A band-filling lower bound for the Kondo lattice model on the chain at n = 1

Spin-½ electrons move on an infinite one-dimensional lattice. Each site i also has a localized spin ½, labelled i′. The bonds are j–(j+1). Each site has two bonds.

  H = −Σ_bonds t T_ij + Σ_sites J_K S_i·S_i′,

with T_ij = Σ_σ (c†_iσ c_jσ + h.c.), n_i = n_i↑ + n_i↓ and S_i the spin at i. Here t = 1 and J_K = 2. There is n = 1 electron per site, and e is the ground-state energy per site. How well does Pauli's principle for composite fermions bound e?

Bounds are rounded outwards (lower ones down, upper ones up). Gaps and percentages come from the printed numbers.

All sites are equivalent, so a ground state averaged over lattice symmetries and spin rotations has ⟨n_iσ⟩ = 1/2. Let F_i = (S_i′·σ)c_i, with σ the Pauli matrices, and y = S_i·S_i′. Summed over spin, c†F = 2y and F†F = (3/4)n_i − 2y. The mean anticommutators are 1 for c and 3/4 − 2⟨y⟩ for F, with no cross term, and ⟨y⟩ ≥ −3/4 makes the latter at most 9/4. For any μ and λ, H − (μ − 3λ/4)N is a quadratic form in (c, F), and each level ε of the hopping matrix gives it the block [[ε − μ, 0.5 + λ/2], [0.5 + λ/2, λ]]. Since 0 ≤ A†A ≤ {A, A†} for any sum A of these operators, the matching block of occupations lies between 0 and diag(1, 9/4). Its least energy f is the sum of the negative eigenvalues of that diagonal matrix times the form's block. They solve E² − τE + D = 0, with τ the product's trace and D its determinant. With both spins,
  e ≥ μ − 0.75λ + 2 avg f(ε),
where avg is the mean over the levels.

The band is ε = −2 cos k. Let w sum the products of t over the walks of j steps from the origin to each site. By j:
    1: 1 on (−1), (1). Σw² = 2.
    2: 2 on (0); 1 on (−2), (2). Σw² = 6.
    3: 3 on (−1), (1); 1 on (−3), (3). Σw² = 20.
    4: 6 on (0); 4 on (−2), (2); 1 on (−4), (4). Σw² = 70.
    5: 10 on (−1), (1); 5 on (−3), (3); 1 on (−5), (5). Σw² = 252.
    6: 20 on (0); 15 on (−2), (2); 6 on (−4), (4); 1 on (−6), (6). Σw² = 924.
The moment M_j = avg ε^j is (−1)^j w at the start, and M_2j = Σw². So M_2 = 2, M_4 = 6, M_6 = 20 and M_8 = 70, and odd ones vanish.

A site's |t| add up to 2, so x = ε/2 lies in [−1, 1], and any polynomial p(x) ≤ f there gives a bound. It suffices that p ≤ 0, p ≤ τ and p² − τp + D ≥ 0, which exact root isolation confirms. The mean of x^j is M_j/2^j.
  μ = −0.3, λ = 0.2: τ = ε + 0.75, D = 0.45ε − 0.675, p = −0.495x² + 1.043x − 0.549, and −0.45 + 2(−0.549 − 0.495 × 0.5) gives e ≥ −2.0430.
  μ = −0.3, λ = 0.1: τ = ε + 0.525, D = 0.225ε − 0.613125, p = 0.101x⁴ + 0.013x³ − 0.568x² + 0.958x − 0.568, and −0.375 + 2(−0.568 − 0.568 × 0.5 + 0.101 × 0.375) gives e ≥ −2.0033.
For the last, with each entry rounded from its exact value:
ε | τ | D | roots | f | p
−2 | −1.475 | −1.063 | −2.005, 0.530 | −2.005 | −2.006
−1.5 | −0.975 | −0.951 | −1.578, 0.603 | −1.578 | −1.580
−1 | −0.475 | −0.838 | −1.183, 0.708 | −1.183 | −1.184
−0.5 | 0.025 | −0.726 | −0.839, 0.864 | −0.839 | −0.843
0 | 0.525 | −0.613 | −0.563, 1.088 | −0.563 | −0.568
0.5 | 1.025 | −0.501 | −0.361, 1.386 | −0.361 | −0.363
1 | 1.525 | −0.388 | −0.222, 1.747 | −0.222 | −0.223
1.5 | 2.025 | −0.276 | −0.128, 2.153 | −0.128 | −0.132
2 | 2.525 | −0.163 | −0.063, 2.588 | −0.063 | −0.064

Upper bounds come from trial states. Uncorrelated sites, filled at random so as to minimize just the on-site terms, have energy −1.5. A Fermi sea among frozen local spins (hardly any net spin) gives e ≤ −1.4028. Matrix-product states of bond dimension 16 and 40 give e ≤ −1.8518 and −1.8522. A gap is the distance from a lower bound to −1.8522, relative to the energy −1.5 + 1.8522 = 0.3522 gained over the uncorrelated sites.

Higher degrees use longer walks:
highest degree allowed | μ | λ | lower bound | gap | seconds
2 | −0.3 | 0.2 | −2.0430 | 54% | 0.1
4 | −0.3 | 0.1 | −2.0033 | 43% | 0.1
6 | −0.3 | 0.1 | −2.0008 | 42% | 0.1
8 | −0.26 | 0.15 | −1.9848 | 38% | 0.2
12 | −0.27 | 0.15 | −1.9843 | 38% | 0.3
16 | −0.27 | 0.15 | −1.9840 | 37% | 0.4
24 | −0.27 | 0.15 | −1.9840 | 37% | 0.5

Bounding the two parts of H separately gives −1.2764 for the free band (at degree 24) and −1.5 for the on-site term, or −2.7764 together, a gap of 262%. The table's last row closes 86% of that. With λ = 0, which leaves out the identity for F†F, degree 24 gives −2.0314 in place of −1.9840.

Anderson's bound instead spreads one cell of H over equivalent terms of an operator h on the sites 0 1 2 3, numbered from 1, and takes its lowest level over all particle numbers. The best weights round to
  h = −0.5(T_12 + T_34)/2 − 0.5 T_23 + 0.05(S_1·S_1′ + S_4·S_4′)/2 + 1.95(S_2·S_2′ + S_3·S_3′)/2.
With 0, 1, 2, … electrons the lowest levels are about 0.00, −1.15, −1.80, −1.842, −1.874, −1.842, −1.80, −1.15, 0.00. The proved minimum gives e ≥ −1.8745.
Below, J_K varies, and new upper bounds are from mean-field states or uncorrelated sites.
J_K | separate parts | degree 24 | cluster | upper bound
0.5 | −1.6514 | −1.3443 | −1.4320 | −1.2848
1 | −2.0264 | −1.5038 | −1.4997 | −1.3126
2 | −2.7764 | −1.9840 | −1.8745 | −1.8522
4 | −4.2764 | −3.2535 | −3.1726 | −3.0000
8 | −7.2764 | −6.1218 | −6.0841 | −6.0000
The cluster beats the degree-24 bound at J_K = 1, 2, 4 and 8.

Result: −1.8745 ≤ e ≤ −1.8522, a gap of 6.3%. The lower bound comes from the cluster, as worked above.